A sum of squares for the cluster model in a field on an infinite decorated chain of three sites per cell

Each site has a spin ½ with Pauli matrices X, Y, Z, and a string is a product of these. H is the sum of h over all shifts of the site numbers by multiples of 3. Enclose the ground-state energy per cell, e₀, for
  (a) h = −X₁Z₂Z₃ − 2Z₂Z₄X₅Z₈ − Z₁X₃ − 3Y₁ − 2Y₂ − Y₃
  (b) h = −2X₁Z₂Z₃ − Z₂Z₄X₅Z₈ − 2Z₁X₃ − Y₁ − 3Y₂ − Y₃

Bounds are rounded outwards (lower ones down, upper ones up). Unless stated otherwise, percentages come from the rounded numbers as printed.

(a) Giving each term its own lowest eigenvalue, e₀ ≥ −10. The aim is to write the energy as a constant plus squares A†A, whose means cannot be negative. H is unchanged by shifts. Average the ground state over them, and write ≃ between operators that then have equal means. In A†A, two strings with real coefficients leave a cross term only if they commute, and a relative factor i reverses that. Take
  A₁ = 5Y₂ − 5Y₄ + 6iX₄X₆ + 3iZ₄Z₆ + 2iX₄X₅Z₆
    A₁†A₁ = 99 − 50Y₂Y₄ − 60Z₄X₆ + 30X₄Z₆ − 20Z₄X₅Z₆ − 36Y₄Y₆ ≃ 99 − 50Y₂Y₄ − 60Z₁X₃ + 30X₁Z₃ − 20Z₁X₂Z₃ − 36Y₁Y₃
  A₂ = 6 − 2X₁Z₂Z₃ − Z₁X₃ − 3Y₁ − 3Y₃
    A₂² = 59 − 24X₁Z₂Z₃ − 12Z₁X₃ − 36Y₁ − 36Y₃ + 4Y₁Z₂Y₃ + 18Y₁Y₃
  A₃ = 2Y₂ − 2Y₅ − iX₁X₃ − 3iX₁X₂Z₃ − 2iZ₁Z₂Z₃
    A₃†A₃ = 22 − 8Y₂Y₅ − 12X₁Z₂Z₃ + 8Z₁X₂Z₃ − 4Y₁Z₂Y₃ − 12Y₁Y₂
  A₄ = 6 − 3Z₂Z₄X₅Z₈ − 2Y₂ − 3Y₄ − Y₅ − iZ₄Z₆
    A₄†A₄ = 60 − 36Z₂Z₄X₅Z₈ − 24Y₂ − 36Y₄ − 12Y₅ + 12Y₂Y₄ + 4Y₂Y₅ + 6Y₄Y₅ − 6X₄Z₆ ≃ 60 − 36Z₂Z₄X₅Z₈ − 36Y₂ − 36Y₁ + 12Y₂Y₄ + 4Y₂Y₅ + 6Y₁Y₂ − 6X₁Z₃
Let W = 2A₁†A₁ + 5A₂² + 5A₃†A₃ + 10A₄†A₄, and compare it with the energy term by term:
operator | coefficient in W | in 180h
X₁Z₂Z₃ | 5·(−24) + 5·(−12) = −180 | −180
Z₂Z₄X₅Z₈ | 10·(−36) = −360 | −360
Z₁X₃ | 2·(−60) + 5·(−12) = −180 | −180
Y₁ | 5·(−36) + 10·(−36) = −540 | −540
Y₂ | 10·(−36) = −360 | −360
Y₃ | 5·(−36) = −180 | −180
Y₂Y₄ | 2·(−50) + 10·12 = 20 | 0
X₁Z₃ | 2·30 + 10·(−6) = 0 | 0
Z₁X₂Z₃ | 2·(−20) + 5·8 = 0 | 0
Y₁Y₃ | 2·(−36) + 5·18 = 18 | 0
Y₁Z₂Y₃ | 5·4 + 5·(−4) = 0 | 0
Y₂Y₅ | 5·(−8) + 10·4 = 0 | 0
Y₁Y₂ | 5·(−12) + 10·6 = 0 | 0
1 | 2·99 + 5·59 + 5·22 + 10·60 = 1203 | 0
So 180h ≃ W − 1203 − 20Y₂Y₄ − 18Y₁Y₃. As ⟨W⟩ ≥ 0 and no string's mean exceeds 1 in size, e₀ ≥ (−1203 − 20 − 18)/180 = −1241/180 ≥ −6.8945.

For an upper bound, start from the state with Y₁ = Y₂ = Y₃ = 1, repeated every three sites. With c = cos θ and s = sin θ, U = exp(iθG/2) has U†PU = cP + i·sPG if P anticommutes with G. Apply U, with all its repeats, in turn for
  G = Z₂X₄X₅Z₈, c₁ = 40/41, s₁ = −9/41
  G = Z₁Z₃, c₂ = 24/25, s₂ = 7/25
  G = X₁Z₂X₃, c₃ = 40/41, s₃ = −9/41
Only products of the fixed strings have nonzero means in the starting state, so ⟨X₁Z₂Z₃⟩ = −c₂s₃ = 216/1025, ⟨Z₂Z₄X₅Z₈⟩ = −s₁ = 9/41, ⟨Z₁X₃⟩ = s₂c₃ = 56/205, ⟨Y₁⟩ = c₁c₂c₃ = 1536/1681, ⟨Y₂⟩ = c₁³c₃ = 2560000/2825761, ⟨Y₃⟩ = c₂c₃ = 192/205. This gives ⟨h⟩ = −216/1025 − 2·(9/41) − 56/205 − 3·(1536/1681) − 2·(2560000/2825761) − 192/205 ≤ −6.4126.

Hence −6.8945 ≤ e₀ ≤ −6.4126, a gap of 7.5% of the trial energy's depth below the spectrum's mean (at 0). A ring of 12 sites gives −6.457 (uncertified). Of the unrounded lower bound's slack in that ring, in shares rounded to add up, the squares in turn hold 23%, 11%, 15%, 47%, and the leftover terms 4%.

(b) Term by term, e₀ ≥ −10. Average as before. Take
  A₁ = 6 − 3Z₂Z₄X₅Z₈ − 5Y₅ − Z₅ − 2iX₁X₂Z₃
    A₁†A₁ = 75 − 36Z₂Z₄X₅Z₈ − 60Y₅ − 12Z₅ − 12X₁Y₂Z₃Z₄X₅Z₈ ≃ 75 − 36Z₂Z₄X₅Z₈ − 60Y₂ − 12Z₂ − 12X₁Y₂Z₃Z₄X₅Z₈
  A₂ = 6X₁Z₂Z₃ − Z₂Z₄X₅Z₈ − 5Y₂ − Z₂ + 2iX₁X₃ + 6iX₁X₂Z₃ + 2X₁Z₃
    A₂†A₂ = 107 − 12X₁Z₃Z₄X₅Z₈ − 12X₁Z₃ − 24Z₂Y₃ − 72Y₂ + 24Z₂ + 2Z₄X₅Z₈ + 12X₁Y₂Z₃Z₄X₅Z₈ − 4X₁Z₂Z₃Z₄X₅Z₈ − 64X₁Z₂Z₃ − 8X₁Y₂Z₃ − 8Y₃ ≃ 107 − 12X₁Z₃Z₄X₅Z₈ − 12X₁Z₃ − 24Z₂Y₃ − 72Y₂ + 24Z₂ + 2Z₁X₂Z₅ + 12X₁Y₂Z₃Z₄X₅Z₈ − 4X₁Z₂Z₃Z₄X₅Z₈ − 64X₁Z₂Z₃ − 8X₁Y₂Z₃ − 8Y₃
  A₃ = 6 − 3X₁Z₂Z₃ − 2Z₂Z₄X₅Z₈ − 4Y₂ + 2iZ₁Z₃ − X₁Z₃
    A₃†A₃ = 70 − 36X₁Z₂Z₃ − 24Z₂Z₄X₅Z₈ − 48Y₂ − 12X₁Z₃ + 12X₁Z₃Z₄X₅Z₈ − 12Y₁Z₂ + 6Z₂ + 4X₁Z₂Z₃Z₄X₅Z₈ + 8X₁Y₂Z₃ − 4Y₁
  A₄ = 4X₁ + 4Z₃ − 10iZ₁ + 9iX₃ − X₁Z₂ − 2Z₂Z₃
    A₄†A₄ = 218 + 36X₁Z₃ − 80Y₁ − 24Z₂ − 24X₁Z₂Z₃ − 72Y₃ − 180Z₁X₃ + 20Y₁Z₂ + 36Z₂Y₃
Let W = 3A₁†A₁ + 3A₂†A₂ + 3A₃†A₃ + 2A₄†A₄:
operator | in W | in 180h
X₁Z₂Z₃ | 3·(−64) + 3·(−36) + 2·(−24) = −348 | −360
Z₂Z₄X₅Z₈ | 3·(−36) + 3·(−24) = −180 | −180
Z₁X₃ | 2·(−180) = −360 | −360
Y₁ | 3·(−4) + 2·(−80) = −172 | −180
Y₂ | 3·(−60) + 3·(−72) + 3·(−48) = −540 | −540
Y₃ | 3·(−8) + 2·(−72) = −168 | −180
Z₂ | 3·(−12) + 3·24 + 3·6 + 2·(−24) = 6 | 0
X₁Y₂Z₃Z₄X₅Z₈ | 3·(−12) + 3·12 = 0 | 0
X₁Z₃Z₄X₅Z₈ | 3·(−12) + 3·12 = 0 | 0
X₁Z₃ | 3·(−12) + 3·(−12) + 2·36 = 0 | 0
Z₂Y₃ | 3·(−24) + 2·36 = 0 | 0
Z₁X₂Z₅ | 3·2 = 6 | 0
X₁Z₂Z₃Z₄X₅Z₈ | 3·(−4) + 3·4 = 0 | 0
X₁Y₂Z₃ | 3·(−8) + 3·8 = 0 | 0
Y₁Z₂ | 3·(−12) + 2·20 = 4 | 0
1 | 3·75 + 3·107 + 3·70 + 2·218 = 1192 | 0
So 180h ≃ W − 1192 − 12X₁Z₂Z₃ − 8Y₁ − 12Y₃ − 6Z₂ − 6Z₁X₂Z₅ − 4Y₁Z₂. Thus e₀ ≥ (−1192 − 12 − 8 − 12 − 6 − 6 − 4)/180 = −62/9 ≥ −6.8889.

For an upper bound, take the state (unnormalized, with Z = 1 on ↑), repeated every three sites:
  6|↑↑↑⟩ + (5 + 3i)|↑↑↓⟩ + (1 + 4i)|↑↓↑⟩ + (−2 + 3i)|↑↓↓⟩ + (5 + 3i)|↓↑↑⟩ − 6|↓↑↓⟩ + (−3 + 2i)|↓↓↑⟩ + (−1 − 3i)|↓↓↓⟩ on sites 1, 2 and 3, with ⟨Y₁⟩ = 118/193, ⟨Y₂⟩ = 164/193, ⟨Z₂⟩ = 87/193, ⟨Y₃⟩ = 116/193, ⟨Z₁X₂⟩ = 16/193, ⟨Z₁X₃⟩ = 146/193, ⟨X₁Z₂Z₃⟩ = 96/193
A term's mean is the product of its parts' means in the blocks. This gives ⟨h⟩ = −2·(96/193) − (87/193)·(16/193)·(87/193) − 2·(146/193) − 118/193 − 3·(164/193) − 116/193 ≤ −6.2862.

Hence −6.8889 ≤ e₀ ≤ −6.2862, a gap of 9.6% of the trial energy's depth below the spectrum's mean (at 0). A ring of 12 sites gives −6.395. The squares hold 42%, 10%, 15%, 3%, and the leftover terms 30%.